Three electrons in a double well, in one dimension

Three electrons (ħ = m = 1) move in the continuum on the whole line, in the potential v(x) = −5 exp(−(x + 1.5)²/0.5625) − 4 exp(−(x − 1.5)²/0.5625). They have the softened Coulomb repulsion w(r) = 0.5/√(r² + 1). E is the lowest doublet, and E′ the lowest quartet.

Bounds, including those on v and orbital energies, are rounded outwards (lower ones down, upper ones up). Gaps come from the printed numbers.

Cutting the line at ±12 with Neumann conditions can only lower E, and v ≥ −0.001 outside. With one, two or three electrons out there, their repulsion dropped and the rest bounded as below, the energy is at least −6.011 − 0.001 = −6.012, −3.228 − 2 × 0.001 = −3.230 or −3 × 0.001 = −0.003. So a lower bound for |x| < 12 holds on the whole line, up to −6.012.

Inside the cuts, orbitals 1 to 4 have energies of at least −3.228, −2.450, −0.577, −0.146. Dropping w gives E ≥ −2 × 3.228 − 2.450 = −8.906.

A preliminary trial state gives E ≤ −8.13. Bazley's inequality w ≥ P[P(w + c)⁻¹P]⁻¹P − c holds for any projection P and shift c > 0. If P keeps the orbital products with energy under the cutoff −8.13 + 3c, all others stay at or above −8.13, and a finite matrix gives the bound. Projected singly, the pairs in the orbitals (1,1,2), even or odd under exchange, would trade means for harmonic means:
pair | number | ⟨w⟩ | 1/⟨1/(w + 0.5)⟩ − 0.5
(1,1) even | 1 | 0.445 | 0.441
(1,2) odd | 1.5 | 0.164 − 0.0003 ≈ 0.164 | 0.162
(1,2) even | 0.5 | 0.164 + 0.0003 ≈ 0.164 | 0.163
First order is about −8.906 + 0.445 + 1.5 × 0.164 + 0.5 × 0.164 ≈ −8.133. The cutoff −6.63 keeps three doublets and gives −8.139. The best trial state's main configurations in the first eight orbitals have these uncertified weights.
orbitals | energy | in that matrix's lowest state | in the best trial state
(1,1,2) | −2 × 3.228 − 2.450 = −8.906 | 0.9998 | 0.9993
(1,1,4) | −2 × 3.228 − 0.146 = −6.602 | left out | 0.0002
all others | – | 0.0002 | 0.0005

Rayleigh–Ritz with walls at ±12 gives upper bounds, and gaps are relative to w's effect, 0.773.
c | cutoff | Neumann states | lower | upper | gap | time
0.5 | −6.63 | 3 | −8.1384 | −8.1315 | 0.89% | 20 ms
0.7 | −6.03 | 12 | −8.1361 | −8.1325 | 0.47% | 30 ms
1.5 | −3.63 | 73 | −8.1341 | −8.1328 | 0.17% | 40 ms
2 | −2.13 | 250 | −8.13345 | −8.13312 | 0.043% | 80 ms
3 | 0.87 | 1091 | −8.133265 | −8.133186 | 0.010% | 0.61 s
So −8.133265 ≤ E ≤ −8.133186. Removing electrons in turn (the least spin is lowest, by Lieb–Mattis) leaves two electrons in [−6.01093, −6.01091], costing 2.122256 to 2.122355, then one electron in [−3.22735, −3.22734], costing 2.78356 to 2.78359.

The same method encloses the other state.
state | bound without w (inside the cuts) | main orbitals and weight | lower | upper | minus E
lowest quartet | −6.255 | (1,2,3), 99% | −5.578007 | −5.577930 | [2.555179, 2.555335]

Other repulsions give:
w | E | E′ − E
0.05/√(r² + 1) | [−8.82671, −8.82669] | [2.64218, 2.64221]
0.125/√(r² + 1) | [−8.71092, −8.71088] | [2.62828, 2.62836]
0.25/√(r² + 1) | [−8.51816, −8.51805] | [2.60460, 2.60482]
0.75/√(r² + 1) | [−7.74977, −7.74917] | [2.30917, 2.50977]